Extending a lower bound as orbitals are added: two C–C σ bonds and one unpaired electron of the cyclopropylmethyl radical

The cyclopropylmethyl radical (C₄H₇, SMILES [CH2]C1CC1, with its heavy atoms numbered from the left). Bond lengths in Å: C2–C3, C2–C4 1.53. We keep 5 electrons in 5 localized ROHF/6-31G orbitals of the doublet, and freeze the other 26. Filled in the mean field: 1 = σ(C2–C3), 2 = σ(C2–C4). Half filled: 3 = p(C1). Empty: 4 = σ*(C2–C3), 5 = σ*(C2–C4).

Let a_p and b_p remove an up and a down electron from orbital p, and E_pq = a_p†a_q + b_p†b_q. Then H = Σ h_pq E_pq + ½ Σ (pq|rs) (E_pq E_rs − δ_qr E_ps) is defined by these rounded integrals, with h_pq = h_qp and (pq|rs) = (qp|rs) = (rs|pq). Any others are set to zero. That can drop small repulsion integrals. With that and the rounding, this H is only a model of the active space. Energies are in millihartree.
h11 = −2347, h22 = −2347, h33 = −1417, h44 = −1544, h55 = −1544, h12 = −236, h13 = 40, h14 = −185, h15 = −48, h23 = −40, h24 = −48, h25 = −185, h34 = −49, h35 = 49, h45 = −29
(11|11) = 619, (11|22) = 410, (11|33) = 283, (11|44) = 584, (11|55) = 421, (22|22) = 619, (22|33) = 283, (22|44) = 421, (22|55) = 584, (33|33) = 511, (33|44) = 280, (33|55) = 280, (44|44) = 597, (44|55) = 437, (55|55) = 597
(12|12) = 23, (13|13) = 22, (14|14) = 145, (15|15) = 16, (23|23) = 22, (24|24) = 16, (25|25) = 145, (34|34) = 15, (35|35) = 15, (45|45) = 20
(11|12) = 32, (11|13) = −58, (11|14) = 15, (11|15) = 28, (11|23) = 10, (11|25) = 73, (11|34) = 28, (11|35) = −8, (11|45) = 22, (22|12) = 32, (22|13) = −10, (22|14) = 73, (22|23) = 58, (22|24) = 28, (22|25) = 15, (22|34) = 8, (22|35) = −28, (22|45) = 22, (33|12) = −13, (33|13) = 46, (33|14) = 29, (33|23) = −46, (33|25) = 29, (33|34) = −40, (33|35) = 40, (44|12) = 29, (44|13) = −52, (44|14) = 16, (44|15) = 24, (44|23) = 12, (44|25) = 84, (44|34) = 29, (44|45) = 22, (55|12) = 29, (55|13) = −12, (55|14) = 84, (55|23) = 52, (55|24) = 24, (55|25) = 16, (55|35) = −29, (55|45) = 22
(12|13) = −8, (12|14) = −10, (12|15) = 14, (12|23) = 8, (12|24) = 14, (12|25) = −10, (12|45) = 16, (13|14) = 18, (13|23) = −10, (13|34) = −14, (13|35) = 8, (14|25) = 57, (14|34) = −28, (14|45) = 10, (15|24) = 12, (15|45) = 15, (23|25) = −18, (23|34) = 8, (23|35) = −14, (24|45) = 15, (25|35) = 28, (25|45) = 10, (34|35) = −9

We have numbered the empty orbitals roughly in order of falling occupation, from a preliminary diagonalization of the whole active space. We begin with orbitals 1 to 4, dropping every term of H that has another, and then bring back orbital 5. H, E₀, the operators and the sums over orbitals always refer to the orbitals kept so far.

E₀ is the lowest energy of this finite-basis H for 5 electrons with total spin 1/2. ⟨H⟩ is linear in the moments γ_pq = ⟨E_pq⟩ and Γ(pq|rs) = ⟨E_pq E_rs⟩ − δ_qr γ_ps, the spin-free one- and two-electron reduced density matrices (RDMs). As H is real, we can take the state to be real, with γ_pq = γ_qp and Γ(pq|rs) = Γ(rs|pq) = Γ(qp|sr). Minimizing ⟨H⟩ over all values of the moments that meet a chosen set of necessary conditions is a semidefinite program, and gives a lower bound (the variational 2-RDM method, or bootstrap).

Our operators are the excitations E_pq, the triplet excitations M_pq = √6 b_p†a_q, the singlet pairs S_pq = b_q a_p + b_p a_q, the triplet pairs T_pq = √6 a_q a_p, the hole pairs S† and T†, and c_p = √2 a_p and c†. The square roots only clear fractions. Averaging a state over all directions of its spin leaves γ and Γ unchanged, so we always do so, for trial states too. Then γ and Γ determine the averages of our operators' products. Normal ordering gives
⟨E_pq†E_rs⟩ = δ_pr γ_qs + Γ(qp|rs)
⟨M_pq†M_rs⟩ = 3δ_pr γ_qs − Γ(qp|rs) − 2Γ(qs|rp)
⟨S_pq†S_rs⟩ = Γ(pr|qs) + Γ(ps|qr)

The N-representability conditions that we impose are:
- Sum rules, two for the number of electrons and one for the total spin: Σ γ_pp = 5, Σ_r Γ(pq|rr) = 4γ_pq and Σ Γ(pq|qp) = −4.
- Box bounds: 0 ≤ γ_pp ≤ 2, 0 ≤ Γ(pp|qq) ≤ 4, and any other γ is within ±1 and Γ within ±2.
- ⟨A†A⟩ ≥ 0 for each single operator A above.
- The square O†O has ⟨O†O⟩ ≥ 0 for every real combination O of the operators in a chosen basis, so that their moment matrix ⟨A†B⟩ is positive semidefinite. It has a block for each type of operator, and the constant 1 counts as type E. Complete blocks give the P (S, T), Q (S†, T†) and G (E, M) conditions.

This H is small enough to diagonalize, so we do that first. To make a trial state, we take the main kets of the exact lowest state, and optimize and round their amplitudes. This trial state, which we don't normalize, gives an upper bound. In its kets, pq creates the singlet pair a_p†b_q† + a_q†b_p†, pp creates a_p†b_p†, and a lone p creates a_p†.
ψ = 500|11 22 3⟩ − 46|22 44 3⟩ − 12|22 44 1⟩ + 11|13 22 4⟩ + 8|22 33 4⟩ − 7|11 23 4⟩ + 6|11 24 3⟩ − 5|12 44 3⟩ + 5|14 22 3⟩ − 4|11 44 3⟩ + 2|12 33 4⟩
Its energy is U ≈ −6900.405, and its correlation energy, counted from its first ket, is 15.4. The orbitals hold 1.98, 2.00, 1.00 and 0.02 electrons. By the gap we mean U minus the lower bound, and by a gain or loss a rise or fall of the lower bound. We also solve with complete blocks beforehand, and use that bound and E₀ to judge our progress and decide when to stop.

We start with these operators in the basis:
Complete blocks: E, S†, T, T†
The bound is then −6903.279.

At each step we look for single operators or small groups that would rule out the current minimizer, and shortlist them, mainly by cheap estimates that use ψ. We try each candidate by solving again, and keep the one that raises the bound most per operator. Those that we show or work through are picked afterwards: the winner, and a sample that favours large gains and violations. Choices are made before rounding, and ties or very near ties are broken arbitrarily. Gains, losses and computed bounds follow from the rounded gaps, so a very small gain or loss shows as zero. Moments, matrix entries, weights and other diagnostics are each rounded from unrounded values, so they can disagree in the last digits, or show as zero when small. Numbers are computed in floating point unless they are called proved. Proved bounds are rounded outwards, and the windows between them come from the printed numbers, as do percentages. By the minimizer we mean the optimal moments, taken near their analytic centre if they aren't unique.

The dual solution is a certificate: it writes ⟨H⟩ as the bound plus nonnegative terms, such as weighted squares. A term's slack is its value in ψ, so the slacks add up to the gap and show where the bound, or ψ, falls short. In a tight certificate, an operator's square can therefore have a large weight only if the operator nearly annihilates ψ. A certificate's split into squares isn't unique, so squares that we quote in different places can come from different splits. If a square averages to −v at the minimizer, forcing it up to zero should raise the bound by about kv²/2, where k is its stiffness. A new operator often gains more than that, since it allows other squares too. One extra solve gives the stiffness of every square: 1/k = gᵀ(∇²Φ)⁻¹g, where g is the gradient of that average with respect to the independent moments, and Φ = −μ Σ log det is the interior-point solver's barrier, summed over the blocks and scalar inequalities, at the central path's point with μ = gap/200.

Step 1. The gap is 2.874. We try 21 candidates, and show 10.
(a) For A = M11 and B = M12,
⟨A†A⟩ = 3γ11 − 3Γ(11|11) = 0
⟨A†B⟩ = 3γ12 − 3Γ(11|12) = 0.0099, ⟨B†B⟩ = 3γ22 − 2Γ(11|22) − Γ(12|21) = 0.061
So O = A − 0.2B has ⟨O†O⟩ = −0.0015, against 0.0044 in ψ.
Adding M11 and M12 would give the enlarged matrix the lowest eigenvalue −0.0016, whose eigenvector's square has stiffness 79000, which suggests a gain of 0.10. They gain 0.102.
(b) The minimizer has Γ(34|34) = −0.027 (0.000 in ψ; coefficient 15 in ⟨H⟩, counting every term with this moment), Γ(11|11) = 1.98, Γ(13|13) = 0.00, Γ(14|14) = −0.20, Γ(33|33) = 0.00 and Γ(44|44) = 0.010. For O = S44 + 0.8 S33 + 0.1 S11,
⟨O†O⟩ = 2Γ(44|44) + 1.28Γ(33|33) + 0.02Γ(11|11) + 3.2Γ(34|34) + 0.4Γ(14|14) + 0.32Γ(13|13) = 0.020 + 0.000 + 0.040 − 0.086 − 0.080 + 0.000 = −0.106, against 0.004 in ψ.
Adding S11, S33 and S44 would give eigenvalue −0.063 and stiffness 98, so we expect 0.19. They gain 0.802.
Gains from other candidates: M11 and M23 → 0.051; M11 and M44 → 0.193; M14, M33 and M41 → 1.311; M14 and M41 → 0.660; M14, M41 and M42 → 0.769; S11 and S44 → 0.723; S13, S33 and S44 → 0.112; S33 and S44 → 0.094.
We keep M14, M33 and M41. To see why M14 and M41 go together, note that M14|22 44 3⟩ = −M41|11 22 3⟩. These kets have amplitudes −46 and 500 in ψ, so they cancel in M14 − 0.092 M41. Its square averages to 0.0046 in ψ, against 0.055 for M14 alone. The new certificate has M41 in the square of M14 − 0.09 M41 + 0.04 M33, with weight 104, and its cross terms with M41 supply 58 of the coefficient 145 of Γ(14|14) in ⟨H⟩.

In tables, O combines the new operators, and perhaps some already in the basis, so that its square has a negative average at the minimizer.

Steps 2 to 5, showing only what we keep:
step | gap | add | O | ⟨O†O⟩ | in ψ | gain
2 | 1.563 | M43 | M14 − 0.1 M41 + 0.04 M33 + 0.04 M43 | −0.0039 | 0.0036 | 0.323
3 | 1.240 | M31, M42 | M14 − 0.1 M41 + 0.03 M33 − 0.02 M31 + 0.02 M43 + 0.01 M42 | −0.0022 | 0.00083 | 0.322
4 | 0.918 | M34 | M14 − 0.3 M34 − 0.1 M41 + 0.04 M43 + 0.03 M33 − 0.02 M31 | −0.0016 | 0.0047 | 0.102
5 | 0.816 | M11, M13 | M11 − 0.3 M13 | −0.0027 | 0.0021 | 0.097

With 9 operators added, the gap is 0.719. We stop here, and accept this gap against the 0.249 that complete blocks would leave. We try removing each operator in turn, and drop 10 that add little. We keep these, with a gap of 0.735:
Complete blocks: S†, T†
Block E: all but E12, E21, E32 and E33
Block M: all but M12, M21, M22, M23, M24, M32 and M44

The sum-of-squares certificate for the conditions that we chose, rounded to rational numbers and verified in exact arithmetic, proves E₀ ≥ −6901.141.

With the trial state, we have proved −6901.141 ≤ E₀ ≤ −6900.405, a window of 0.736, or 4.8% of ψ's correlation energy. Our earlier diagonalization gave E₀ ≈ −6900.433, so the lower bound is off by 0.708 and the upper by 0.028.

Now bring back orbital 5, σ*(C2–C4). That can lower E₀, so the last lower bound need not hold.

As before, we first diagonalize H, solve with complete blocks, and make a trial state:
ψ = 200|11 22 3⟩ − 18|11 55 3⟩ − 18|22 44 3⟩ + 5|11 23 5⟩ + 5|11 55 2⟩ + 5|13 22 4⟩ − 5|22 44 1⟩ − 3|11 23 4⟩ − 3|11 33 5⟩ − 3|13 22 5⟩ − 3|14 25 3⟩ + 3|22 33 4⟩ + 2|11 24 3⟩ + 2|11 25 3⟩ − 2|11 44 3⟩ − 2|12 44 3⟩ + 2|12 45 3⟩ − 2|12 55 3⟩ + 2|14 22 3⟩ + 2|15 22 3⟩ − 2|22 55 3⟩ + 2|44 55 3⟩
Its energy is U ≈ −6920.146, and its correlation energy, counted from its first ket, is 35. The orbitals hold 1.98, 1.98, 1.00, 0.02 and 0.02 electrons.

With the basis that we have, the bound is −10668.

No operator in the basis acts on the new orbital yet. So for as long as box bounds account for over 30% of the gap, we try whole classes of operators that do, and keep the class that gains most per operator if it closes at least a fifth of the gap. The gap is 3748.
Slack in each block or other part of the certificate, leaving out any that rounds to zero: box bounds 3683, single operators 6, E 12, M 13, S† 21, T† 13.
Terms with most slack, taking at most one from each block: 145(2 + Γ(25|25)) has 264; 114(2 + Γ(14|52)) has 230.
The off-diagonal moments that lower the minimizer's energy most, relative to ψ, are Γ(25|44) = −2 (0.00 in ψ; coefficient 168 in ⟨H⟩), Γ(11|25) = −2 (−0.01 in ψ; coefficient 146 in ⟨H⟩), Γ(25|25) = −2 (−0.18 in ψ; coefficient 145 in ⟨H⟩) and Γ(14|52) = −2 (0.01 in ψ; coefficient 114 in ⟨H⟩).
add | gain
E15, E25, E35, E45 | 2132
E15, E25, E35, E45, E51, E52, E53, E54, E55 | 3380
E51, E52, E53, E54 | 1847
M15, M25, M35, M45 | 1545
M15, M25, M35, M45, M51, M52, M53, M54, M55 | 2490
M51, M52, M53, M54 | 929
S15, S25, S35, S45, S55 | 463
S15†, S25†, S35†, S45†, S55† | 2781
T15, T25, T35, T45 | 161
T15†, T25†, T35†, T45† | 273
We keep S15†, S25†, S35†, S45† and S55†.

The gap is 967.
Terms with most slack: 90(2 + Γ(14|25)) has 173; 65(2 − Γ(12|54)) has 131; 72(1 + γ45) has 72.
Off the diagonal, the energy is lowered most by γ25 = 1 (0.00 in ψ; coefficient −370 in ⟨H⟩), Γ(25|44) = −1.49 (0.00 in ψ; coefficient 168 in ⟨H⟩), Γ(14|52) = −2 (0.01 in ψ; coefficient 114 in ⟨H⟩) and Γ(14|25) = −2 (−0.08 in ψ; coefficient 114 in ⟨H⟩).
add | gain
E15, E25, E35, E45 | 807
E15, E25, E35, E45, E51, E52, E53, E54, E55 | 949
E51, E52, E53, E54 | 614
M15, M25, M35, M45 | 497
M15, M25, M35, M45, M51, M52, M53, M54, M55 | 675
M51, M52, M53, M54 | 209
S15, S25, S35, S45, S55 | 87
T15, T25, T35, T45 | 26
T15†, T25†, T35†, T45† | 696
We keep E15, E25, E35 and E45.

Steps 1 to 5, showing only what we keep:
step | gap | add | O | ⟨O†O⟩ | in ψ | gain
1 | 160.2 | E33 | E45 − 0.9 E33 + 0.5 E11 | −1.3 | 0.04 | 73.2
2 | 87.0 | E54 | E45 + E54 | −2.4 | 0.05 | 39.4
3 | 47.6 | E52 | E14 + E35 + 0.3 E52 | −0.18 | 0.15 | 25.3
4 | 22.29 | E53 | E25 + 0.8 E35 + 0.2 E52 + 0.2 E53 | −0.048 | 0.062 | 3.42
5 | 18.87 | E12 | E45 + 0.7 E12 | −0.021 | 0.014 | 2.34

Step 6. The gap is 16.53. We try 28 candidates, and show 7.
Slack by part: single operators 1.1, E 8.9, M 0.2, S† 5.1, T† 1.2.
Off the diagonal, the energy is lowered most by γ25 = 0.025 (−0.004 in ψ; coefficient −370 in ⟨H⟩), Γ(25|25) = −0.24 (−0.18 in ψ; coefficient 145 in ⟨H⟩) and γ12 = 0.019 (0.005 in ψ; coefficient −472 in ⟨H⟩).
add | lowest eigenvector of the enlarged matrix | eigenvalue −v | eigenvector's square in ψ | k | kv²/2 | gain
E32 | 0.9 E35 − 0.2 E15 − 0.2 E32 + 0.2 E33 + … | −0.025 | 0.025 | 1600 | 0.50 | 1.16
E51 | 0.7 E15 + 0.6 E24 + 0.2 E23 + 0.09 E51 + … | −0.015 | 0.020 | 6200 | 0.70 | 1.32
M22 | 0.8 M22 + 0.6 M11 − 0.2 M13 + 0.08 M34 + … | −0.040 | 0.0083 | 760 | 0.61 | 1.06
M24 | 0.8 M14 + 0.5 M24 + 0.3 M11 + 0.1 M34 + … | −0.016 | 0.0038 | 1700 | 0.22 | 0.36
M25, M52 | 0.8 M25 + 0.6 M14 − 0.1 M52 − 0.1 M41 + … | −0.11 | 0.033 | 360 | 2.2 | 3.19
T15†, T25†, T35† | 0.7 T25† + 0.4 T15† − 0.4 T23† − 0.3 T12† + … | −0.046 | 0.014 | 680 | 0.72 | 1.76
T45† | 0.9 T14† + 0.4 T24† + 0.1 T13† − 0.04 T45† + … | −0.010 | 0.012 | 7400 | 0.37 | 0.71
We keep M25 and M52. Note that M25|11 55 3⟩ = −M52|11 22 3⟩. These kets have amplitudes −18 and 200 in ψ, so they cancel in M25 − 0.09 M52. Its square averages to 0.0057 in ψ, against 0.054 for M25 alone. The new certificate has M52 in the square of M25 + 0.38 M14 − 0.12 M52 − 0.1 M11 + …, with weight 55, and its cross terms with M52 supply 39 of the coefficient 145 of Γ(25|25) in ⟨H⟩.

Step 7. The gap is 13.34. We try 27 candidates, and show 12.
(a) The minimizer has γ11 = 1.966 (1.979 in ψ) and Γ(11|12) = 0.012 (0.003 in ψ; coefficient 64 in ⟨H⟩). For A = M11 and B = M21,
⟨A†A⟩ = 3γ11 − 3Γ(11|11) = 0.002
⟨A†B⟩ = −3Γ(11|12) = −0.035, ⟨B†B⟩ = 3γ11 − 2Γ(11|22) − Γ(12|21) = 0.07
So O = A + 0.4B has ⟨O†O⟩ = −0.015, against 0.016 in ψ.
Adding M21 would give eigenvalue −0.017 and stiffness 1800, so we expect 0.26. It gains 0.46.
(b) The minimizer has Γ(15|15) = −0.14 (−0.02 in ψ; coefficient 16 in ⟨H⟩) and γ15 = 0.08 (0.03 in ψ; coefficient −96 in ⟨H⟩). For A = E15, B = E54, C = E51 and D = 1,
⟨A†A⟩ = γ55 + Γ(15|51) = 0.0121
⟨A†B⟩ = Γ(15|45) = −0.0114, ⟨B†B⟩ = γ44 + Γ(45|54) = 0.030
⟨A†C⟩ = Γ(15|15) = −0.135, ⟨B†C⟩ = γ14 + Γ(15|54) = 0.00, ⟨C†C⟩ = γ11 + Γ(15|51) = 1.94
⟨A†D⟩ = γ15 = 0.077, ⟨B†D⟩ = γ45 = −0.029, ⟨C†D⟩ = γ15 = 0.08, ⟨D†D⟩ = 1
So O = A + 0.3B + 0.07C − 0.1D has ⟨O†O⟩ = −0.0062, against 0.014 in ψ.
Adding E51 would give eigenvalue −0.011 and stiffness 7600, so we expect 0.46. It gains 1.25.
(c) The minimizer has γ45 = −0.029 (−0.003 in ψ; coefficient −58 in ⟨H⟩), Γ(44|45) = 0.013 (−0.001 in ψ; coefficient 44 in ⟨H⟩), Γ(44|44) = 0.030 (0.018 in ψ), γ44 = 0.030, γ55 = 0.035, Γ(44|55) = 0.01 and Γ(45|54) = 0.00. For O = M44 + 0.7 M45,
⟨O†O⟩ = [3γ44 − 3Γ(44|44)] + 0.49[3γ55 − 2Γ(44|55) − Γ(45|54)] + 1.4[3γ45 − 3Γ(44|45)] = 0.000 + 0.042 − 0.176 = −0.134, against 0.033 in ψ.
Adding M44 and M45 would give eigenvalue −0.10 and stiffness 77, so we expect 0.39. They gain 0.71, and separately they gain 0.15 and 0.01.
Gains from other candidates: E21 → 1.00; E32 → 1.13; M35 → 0.15; M51 → 0.11; M53 → 0.49; M54 and M55 → 0.46; M55 → 0.15; T14 and T15 → 0.68; T25† → 0.77.
We keep E51, which moves an electron from σ(C2–C3) to σ*(C2–C4).

Step 8. The gap is 12.09. We try 25 candidates, and show 7.
Terms with most slack: the square of E25 + 0.56 E14 + 0.51 E33 − 1.25 + … with weight 149 has 1.8; the square of S22† + 0.8 S23† + 0.65 S33† − 0.33 S13† + … with weight 25 has 1.3.
Off the diagonal, the energy is lowered most by γ25 = 0.014 (−0.004 in ψ; coefficient −370 in ⟨H⟩), γ12 = 0.018 (0.005 in ψ; coefficient −472 in ⟨H⟩) and Γ(25|25) = −0.21 (−0.18 in ψ; coefficient 145 in ⟨H⟩).
add | eigenvector | −v | in ψ | k | kv²/2 | gain
E32 | 0.8 E35 + 0.4 E25 − 0.3 E34 − 0.1 E32 + … | −0.012 | 0.014 | 4200 | 0.30 | 1.12
M44, M45 | 0.8 M44 + 0.6 M45 + 0.07 M34 + 0.04 M11 + … | −0.091 | 0.021 | 82 | 0.34 | 0.59
M53 | M25 − 0.1 M52 − 0.07 M14 − 0.06 M53 + … | −0.011 | 0.0090 | 5600 | 0.34 | 0.49
M54, M55 | 0.8 M55 + 0.6 M54 + 0.05 M14 + 0.03 M25 + … | −0.080 | 0.023 | 82 | 0.26 | 0.39
T14, T15 | 0.8 T14 + 0.6 T15 | −0.050 | 0.020 | 260 | 0.33 | 0.54
T15† | 0.7 T14† + 0.5 T24† + 0.4 T15† + 0.2 T12† + … | −0.0078 | 0.012 | 5800 | 0.18 | 0.36
T25† | 0.7 T25† − 0.5 T12† − 0.4 T23† − 0.2 T13† + … | −0.027 | 0.0053 | 670 | 0.24 | 0.62
We keep E32, which moves an electron from σ(C2–C4) to p(C1).

Step 9. The gap is 10.97. We try 25 candidates, and show 10.
Slack by part: single operators 0.8, E 6.4, M 0.7, S† 2.1, T† 1.0.
add | eigenvector | −v | in ψ | k | kv²/2 | gain
E21 | 0.6 E21 + 0.4 E54 − 0.4 E12 − 0.3 E25 + … | −0.018 | 0.0090 | 3400 | 0.55 | 0.80
M12 | 0.8 M25 − 0.5 M14 + 0.3 M11 − 0.2 M12 + … | −0.0018 | 0.0057 | 9200 | 0.01 | 0.05
M35 | 0.6 M35 + 0.5 M34 − 0.4 M14 + 0.4 M25 + … | −0.017 | 0.022 | 670 | 0.10 | 0.26
M44, M45 | 0.8 M44 + 0.6 M45 + 0.05 M34 + 0.04 M11 + … | −0.092 | 0.022 | 84 | 0.36 | 0.60
M53 | M25 − 0.1 M52 − 0.06 M53 − 0.03 M14 + … | −0.010 | 0.0070 | 6500 | 0.33 | 0.49
M54, M55 | 0.8 M55 + 0.6 M54 + 0.05 M14 + 0.03 M11 + … | −0.079 | 0.023 | 80 | 0.25 | 0.29
T14, T15 | 0.8 T14 + 0.6 T15 | −0.051 | 0.020 | 260 | 0.34 | 0.54
T24, T25 | 0.8 T25 + 0.6 T24 | −0.044 | 0.020 | 270 | 0.26 | 0.28
T15†, T25† | 0.8 T25† + 0.4 T15† − 0.4 T12† − 0.2 T23† + … | −0.032 | 0.0059 | 860 | 0.44 | 1.54
T25† | 0.7 T25† − 0.6 T12† − 0.3 T23† − 0.2 T13† + … | −0.021 | 0.0048 | 660 | 0.15 | 0.36
We keep E21, which moves an electron from σ(C2–C3) to σ(C2–C4). Since E21 puts an electron into the nearly full σ(C2–C4), it nearly annihilates ψ, and its square averages to only 0.022 there. The new certificate has E21 in the square of E21 + 0.79 E54 − 0.31 E25 − 1.04 + …, with weight 43, and its cross terms with E21 supply −27 of the coefficient −96 of γ15 in ⟨H⟩.

Steps 10 to 12, showing only what we keep:
step | gap | add | O | ⟨O†O⟩ | in ψ | gain
10 | 10.17 | T15†, T25† | T25† + 0.4 T15† | −0.020 | 0.0093 | 1.34
11 | 8.83 | T45† | T14† − 0.8 T25† + 0.3 T24† − 0.05 T45† | −0.012 | 0.012 | 0.59
12 | 8.24 | M53 | M25 − 0.1 M52 − 0.05 M53 + 0.03 M33 | −0.0061 | 0.0047 | 0.37

With 23 operators added, the gap is 7.87. We stop here, and accept this gap against the 4.62 that complete blocks would leave. We try removing each operator in turn, and drop M11, M13, S15†, S24†, T12†, T23† and T34†, which add little. The gap is then 8.32.

The sum-of-squares certificate for the conditions that we chose, rounded to rational numbers and verified in exact arithmetic, proves E₀ ≥ −6928.48. These are some of its main squares:
weight | operator | slack
384 | E25 + 0.18 E14 + 0.16 E44 − 0.32 + … | 0.6
368 | E14 − 0.2 E44 − 0.2 E11 + 0.58 + … | 0.4
196 | E44 + 0.93 E11 + 0.5 E33 − 2.49 + … | 0.6
74 | M14 + 0.2 M25 − 0.11 M41 − 0.04 M52 + … | 0.2
70 | M25 − 0.1 M52 + 0.08 M34 − 0.04 M53 + … | 0.2
Since E25 puts an electron into the nearly full σ(C2–C4), it nearly annihilates ψ, and its square averages to only 0.020 there.

With the trial state, we have proved −6928.48 ≤ E₀ ≤ −6920.14, a window of 8.34, or 24% of ψ's correlation energy. Our earlier diagonalization gave E₀ ≈ −6920.75, so the lower bound is off by 7.73 and the upper by 0.61.

Here is a summary, with the gaps that complete blocks would leave, alone and with the T1 and T2 conditions (⟨O†O + OO†⟩ ≥ 0 for every cubic O):
orbitals | operators kept | gap | with P, Q and G | with T1 and T2 too
4 | 38 | 0.735 | 0.249 | 0.028
5 | 54 | 8.32 | 4.62 | 0.846